Weighted clusters for the spin-1/2 J–Q model on a six-coordinated tetragonal net, J = (1, 0.8, 1), Q = 5

Spins 1/2 sit on an infinite six-coordinated tetragonal net. Its 3D cell has four sites (A1 to A4), and A4(0,−1,1) is A4 shifted by (0,−1,1) cells. Each cell's twelve bonds form three symmetry classes:
class 1, J₁ = 1: A1–A3, A1–A4(0,−1,1), A2–A3(−1,0,0), A2–A4(−1,−1,0) (making chains)
class 2, J₂ = 0.8: A1–A2, A1–A2(0,0,1), A3–A4, A3–A4(0,0,1) (making chains)
class 3, J₃ = 1: A1–A2(0,1,0), A1–A2(0,1,1), A3–A4(1,0,0), A3–A4(1,0,1) (making chains)
H = Σ J Sᵢ·Sⱼ − Q Σ R counts each bond once, with Q = 5 and ħ = 1. Each cell has a term R on the rings A1–A2(0,0,1)–A1(0,0,1)–A2(0,1,1), A1–A2(0,1,0)–A1(0,1,0)–A2(0,1,1), A3–A4(0,0,1)–A3(0,0,1)–A4(1,0,1) and A3–A4(1,0,0)–A3(1,0,0)–A4(1,0,1). On a ring 1–2–3–4, R = Π₁₂Π₃₄ + Π₁₄Π₂₃, with the singlet projector Πᵢⱼ = 1/4 − Sᵢ·Sⱼ. Bound the ground-state energy per site, e.

Bounds are rounded outwards (lower ones down, upper ones up). Unless stated otherwise, gaps and percentages come from the printed numbers.

Let c₁, c₂, c₃ be the means of ⟨S·S⟩ over each class and r that of ⟨R⟩ over the rings. Then e = c₁ + 0.8 c₂ + c₃ − 5r. One bond has S·S = −3/4, 1/4 at total spin 0, 1, with levels −0.75, 0.25 in classes 1 and 3; −0.6, 0.2 in class 2. R lies between 0 and 3/2. Term by term, e ≥ −2 × 0.75 − 0.6 − 7.5 = −9.6000.

Any state bounds e from above. These repeat a unit along the given cell vectors, perhaps with commuting or disjoint gates on top, so that interval arithmetic can evaluate them on the infinite lattice.
optimized unit | repeated by | e ≤
16 unentangled spins | (2,0,0) (0,2,0) (0,0,1) | −2.9713
two 12-site clusters | (1,1,−1) (1,0,2) (1,−1,−1) | −4.1875
two 12-site clusters joined by five 4-site gates | (1,1,−1) (1,0,2) (1,−1,−1) | −4.4183

For Anderson's cluster bound, spread one cell's total couplings, 4 for c₁, 3.2 for c₂, 4 for c₃ and −20 for r, over the matching terms in a cluster, to make an operator W. Averaged over its symmetry copies, ⟨W⟩ = 4e in the ground state, so e ≥ λ/4 for its lowest eigenvalue λ. The weights can be tuned, and other terms added with weights that cancel over equivalent places, since neither changes that average. These are five of 46 clusters tried with tuned weights, each the best trade-off of bound and simplicity in its size range, except V, picked as a weaker contrast:
I, a square with three of its 16 neighbours: A1, A2, A1(0,−1,0), A2(0,0,1), A4(0,−1,1), A3(0,−1,0), A1(0,0,−1)
II, a square with five of its 16 neighbours: A1, A2, A1(0,−1,0), A2(0,0,1), A4(0,−1,1), A3(0,−1,0), A2(0,−1,1), A1(0,−1,1), A4(−1,−1,1)
III, a pentagon with six of its 19 neighbours: A1, A2, A3(−1,0,0), A4, A3, A2(0,1,0), A1(0,0,−1), A4(0,0,1), A4(−1,0,0), A3(−1,0,−1), A3(0,0,−1)
IV, a pentagon with eight of its 19 neighbours: A1, A2, A3(−1,0,0), A4, A3, A2(0,1,0), A1(0,0,−1), A4(0,0,1), A4(−1,0,0), A3(−1,0,−1), A3(0,0,−1), A1(0,1,−1), A4(1,0,0)
V, A1 with its six neighbours and six further sites: A1, A2, A2(0,0,1), A4(0,−1,1), A3, A2(0,1,0), A2(0,1,1), A1(0,1,0), A4(0,0,1), A3(−1,0,0), A3(−1,0,1), A4(−1,0,1), A4

The table has certified lower bounds on e, with the number of free weights in brackets. The gap is from a row's best bound to the best trial state's energy, relative to 3.7933, that state's depth below the infinite-temperature energy −0.625.
cluster | sites | bonds by class | equal weights | tuned weights | added pair terms | added four-site terms | gap | seconds
I | 7 | 2+4+2 | −8.3584 | −6.6518 (5) | −6.6445 (7) | none free | 59% | 0.1
II | 9 | 3+5+3 | −7.5093 | −6.4417 (9) | −6.3953 (20) | −6.3923 (50) | 52% | 1
III | 11 | 4+7+5 | −7.7345 | −5.5829 (15) | −5.4510 (38) | not run | 27% | 2
IV | 13 | 5+8+7 | −6.9815 | −5.3308 (20) | −5.1953 (55) | not run | 20% | 34
V | 13 | 6+8+5 | −7.6950 | −5.6896 (18) | −5.5494 (53) | not run | 30% | 34
On IV, tuned weights close 64% of the gap from −6.9815 and added pair terms 5.3%. The 11 sites of III beat the 13 of V by 0.0984.

Number the sites of II from 1 to 9. Each row's terms share its weight evenly.
for | terms | equal weight | mean in a ground state of that W | tuned weight
c₁ | 1–5 | 4/3 | −0.031 | 0.44
c₁ | 3–6 | 4/3 | −0.011 | 2.5
c₁ | 4–9 | 4/3 | −0.019 | 1.06
c₂ | 1–2 | 0.64 | −0.695 | −6.1
c₂ | 1–4 | 0.64 | −0.216 | 3.66
c₂ | 3–7 | 0.64 | −0.218 | 11.4
c₂ | 5–6 | 0.64 | −0.748 | 0.16
c₂ | 7–8 | 0.64 | −0.695 | −5.92
c₃ | 2–3 | 4/3 | −0.218 | 4.08
c₃ | 3–4 | 4/3 | −0.641 | 1.98
c₃ | 4–8 | 4/3 | −0.220 | −2.06
r | 3–2–1–4 | −10 | 1.342 | −10.1
r | 3–7–8–4 | −10 | 1.345 | −9.9
Equal weights let c₂ be −0.748 on 5–6 but −0.216 on the equivalent 1–4. Tuning gives these two terms the weights 0.16 and 3.7, and both means become −0.455 in a mixture of the tuned W's lowest states. For total Sᶻ = 1/2, 3/2, 5/2, 7/2, 9/2, W's lowest levels are −25.7670, −25.6812, −25.2513, −10.8277, 2.8000. With these rounded weights, interval Cholesky factorization proves W ≥ −25.7671, so e ≥ −6.4418. The table's −6.4417 comes from a separate certificate, with the weights tuned to seven decimals.

That optimum still tells apart operators that the lattice makes equivalent. Added terms equalize the sets (a), (b) and (c) in turn, each the best of up to four tried, using four of the eleven further free weights.
set | added terms | mean just before its turn | weight
(a) | S·S on 1–6 | −0.072 | −0.67
(a) | S·S on 1–9 | 0.125 | 0.62
(a) | S·S on 7–9 | −0.124 | 0.05
(b) | S·S on 4–6 | 0.006 | −0.76
(b) | S·S on 8–9 | 0.033 | 0.76
(c) | S·S on 1–7 | −0.085 | 0.03
(c) | S·S on 6–9 | −0.442 | −0.03
The 13 earlier weights are now 0, 0.65, 3.35, −5.7, 15.74, 0.04, 0, −6.88, −4.37, 2.04, 6.33, −9.37, −10.63. With this rounding, W ≥ −25.6128, so e ≥ −6.4032, a gain of 0.0386. With unrounded weights, the three steps bring 86%, 8% and 6% of the gain. The table's −6.3953 comes from a separate certificate, with all 20 free weights tuned to seven decimals.

The best lower bound is the table's entry for IV with added pair terms, whose certificate isn't printed. So −5.1953 ≤ e ≤ −4.4183, which is 1.4470 to 2.2240 below the unentangled state's −2.9713. Diagonalizing 20 sites with periods (1,1,−1) (1,−1,0) (0,1,2) gives an uncertified −4.8314.
uncertified mean | optimum of cluster IV | best trial state | difference × coefficient in e
c₁ | −0.0512 | 0.0000 | 0.0512
c₂ | −0.3328 | −0.3008 | 0.0256
c₃ | −0.3368 | −0.2988 | 0.0380
r | 0.9082 | 0.7758 | 0.6620
The last column adds up to 0.7768, which differs from cluster IV's gap of 0.7770 owing to rounding.

Retuning cluster IV, without added terms, at other values of Q gives these bounds, beside its uncertified means:
Q | e ≥ | c₁ | c₂ | c₃ | r
2 | −2.5799 | −0.13 | −0.34 | −0.36 | 0.91
3 | −3.4925 | −0.12 | −0.34 | −0.35 | 0.92
4 | −4.4104 | −0.11 | −0.34 | −0.35 | 0.92
6 | −6.2528 | −0.10 | −0.34 | −0.35 | 0.92
7 | −7.1756 | −0.09 | −0.34 | −0.35 | 0.92
9 | −9.0230 | −0.09 | −0.34 | −0.34 | 0.92
Used as a trial state at another Q, the original ground state has energy e + (−r)(Q − 5), which can't be below that row's bound. Since e ≤ −4.4183, Q = 9 gives r ≤ (−9.0230 + 4.4183)/(−4) ≤ 1.152 and Q = 2 gives r ≥ (−2.5799 + 4.4183)/3 ≥ 0.612.